23 + 3 unequal charges on the sphere S² with the logarithmic repulsion −ln r

26 classical particles lie on the unit sphere in ℝ³: 23 of kind A with charge q = 1 and 3 of kind B with charge q = 3. A pair at chord distance r has the energy qq′ times −ln r. Enclose the lowest total energy E₀.

Bounds are rounded outwards (lower ones down, upper ones up). Unless stated otherwise, gaps come from the printed bounds, and shares of the gap are rounded so that they add up.

With t = x·y = 1 − r²/2, two unit charges have f(t) = −½ ln(2 − 2t). The zonal polynomials of S² are P₁ = t, P₂ = (3t² − 1)/2, P₃ = (5t³ − 3t)/2, P₄ = (35t⁴ − 30t² + 3)/8, … By the addition theorem, Σ_ij z_i z_j P_k(t_ij) ≥ 0 for any weights z.

First take z = q. Then any h = Σ c_k P_k ≤ f with c₁, c₂, … ≥ 0 gives E₀ ≥ [1024c₀ − 50h(1)]/2, as Σq = 32 and Σq² = 50. That is the Delsarte–Yudin problem for M = 512/25 ≈ 20.48 equal particles. If their low multipoles vanished, a particle's partners would have Σ t^j = M⟨t^j⟩ − 1, with the uniform average ⟨t^j⟩, that is −1, 5.8267, −1, 3.096, −1, 1.9257, … The best h of degree m touches f at the nodes t of their Gauss or Radau rule, with weights w, and proves 25 Σ w f. The table skips some m, and uses the unrounded t and w.
m | t (w) | f(t) | lower bound
1 | −0.051 (19.48) | −0.3716 | −181.0
2 | −1 (4.83), 0.261 (14.65) | −0.6931, −0.1952 | −155.2
3 | −0.605 (9.57), 0.484 (9.91) | −0.5832, −0.01585 | −143.51
4 | −1 (2.09), −0.345 (9.71), 0.579 (7.67) | −0.6931, −0.4948, 0.08649 | −139.85
5 | −0.799 (5.07), −0.102 (8.31), 0.640 (6.1) | −0.6403, −0.3952, 0.1645 | −138.23
7 | −0.962 (1.47), −0.616 (5.46), 0.023 (7.11), 0.663 (5.44) | −0.6837, −0.5867, −0.3348, 0.1969 | −137.82

A single h touches f at the same t for all pairs, whatever their charges. Instead give pairs of the kinds a and b their own h_ab = c_ab + Σ G_k[a, b] P_k ≤ f. If the matrices G_k are positive semidefinite, each multipole term T_k = ½ Σ_ij q_i q_j G_k[a_i, a_j] P_k(t_ij) is nonnegative, and E is a constant plus Σ_pairs qq′(f − h_ab) + Σ T_k. A certificate of degree 4, checked in interval arithmetic, is
h_AA = −0.23045 + 0.6612 P₁ + 0.2823 P₂ + 0.1321 P₃ + 0.0483 P₄
h_AB = −0.2369 + 0.6322 P₁ + 0.2453 P₂ + 0.0945 P₃ + 0.0251 P₄
h_BB = −0.24675 + 0.6045 P₁ + 0.2132 P₂ + 0.0682 P₃ + 0.0131 P₄
The G_k pass an exact positivity test, with determinants 1.9×10⁻⁵, 1.4×10⁻⁵, 7.9×10⁻⁵, 2.7×10⁻⁶. The constant is qq′c_ab for each pair, less ½q² Σ_k G_k[a, a] for each particle:
E₀ ≥ 253 × (−0.23045) + 207 × (−0.2369) + 27 × (−0.24675) − 11.5 × 1.1239 − 13.5 × 0.899 = −139.06575.

Semidefinite programs give the best certificates. The middle columns are the dual optimum's nearest shell with at least 0.05 partners, as t (partners), and are uncertified.
degree | A around A | A around B | B around B | lower bound | seconds
1 | −0.014 (22) | −0.083 (23) | −0.158 (2) | −180.8 | 0.1
2 | 0.313 (16.98) | 0.213 (16.12) | 0.103 (2) | −154.9 | 0.1
4 | 0.65 (8.82) | 0.491 (8.73) | 0.321 (1.39) | −139.05 | 0.2
6 | 0.755 (5.63) | 0.539 (7.76) | 0.307 (1.23) | −136.449 | 0.3
9 | 0.78 (4.52) | 0.596 (6.48) | 0.372 (0.63) | −135.9147 | 0.5
15 | 0.781 (4.32) | 0.598 (7.28) | −0.17 (0.89) | −135.9059 | 0.9
24 | 0.781 (4.32) | 0.599 (7.27) | −0.165 (1.63) | −135.9054 | 1.6

The best of 800 numerical descents (point group Cs) has its nearest pairs in these ranges (up to four in a row).
pairs | t (partners) | energy of all such pairs
A around A | 0.82 to 0.59 (4.87), 0.53 (0.17), 0.46 to −1 (16.96) | −56.89702
A around B | 0.64 to 0.54 (5.67), 0.13 to −0.08 (6), −0.36 (0.67), −0.43 to −0.55 (5.33) | −72.60705
B around B | 0.34 (1.33), −0.19 (0.67) | −6.34127
So −135.9054 ≤ E₀ ≤ −135.8453. Relative to the correlation energy (the 41.78 saved over random positions), the gap is 4.7% with a single h of degree 7, and with matrices 108% at degree 1, 46% at 2, 7.7% at 4, 1.4% at 6, 0.17% at 9, 0.15% at 15 and 0.14% at 24.

From unrounded values, the last gap comes from f − h on AA pairs (32%), T₉ (15%), f − h on AB pairs (8%), T₈ (7%) and other terms, each no larger (38% in all). In the degree-24 certificate, the top eigenvectors of G₁, G₂, …, times the charges, weight a B 2.8, 2.43, 1.89, 1.23, 0.49, −0.28, −1.03 times as much as an A, against the charge ratio 3.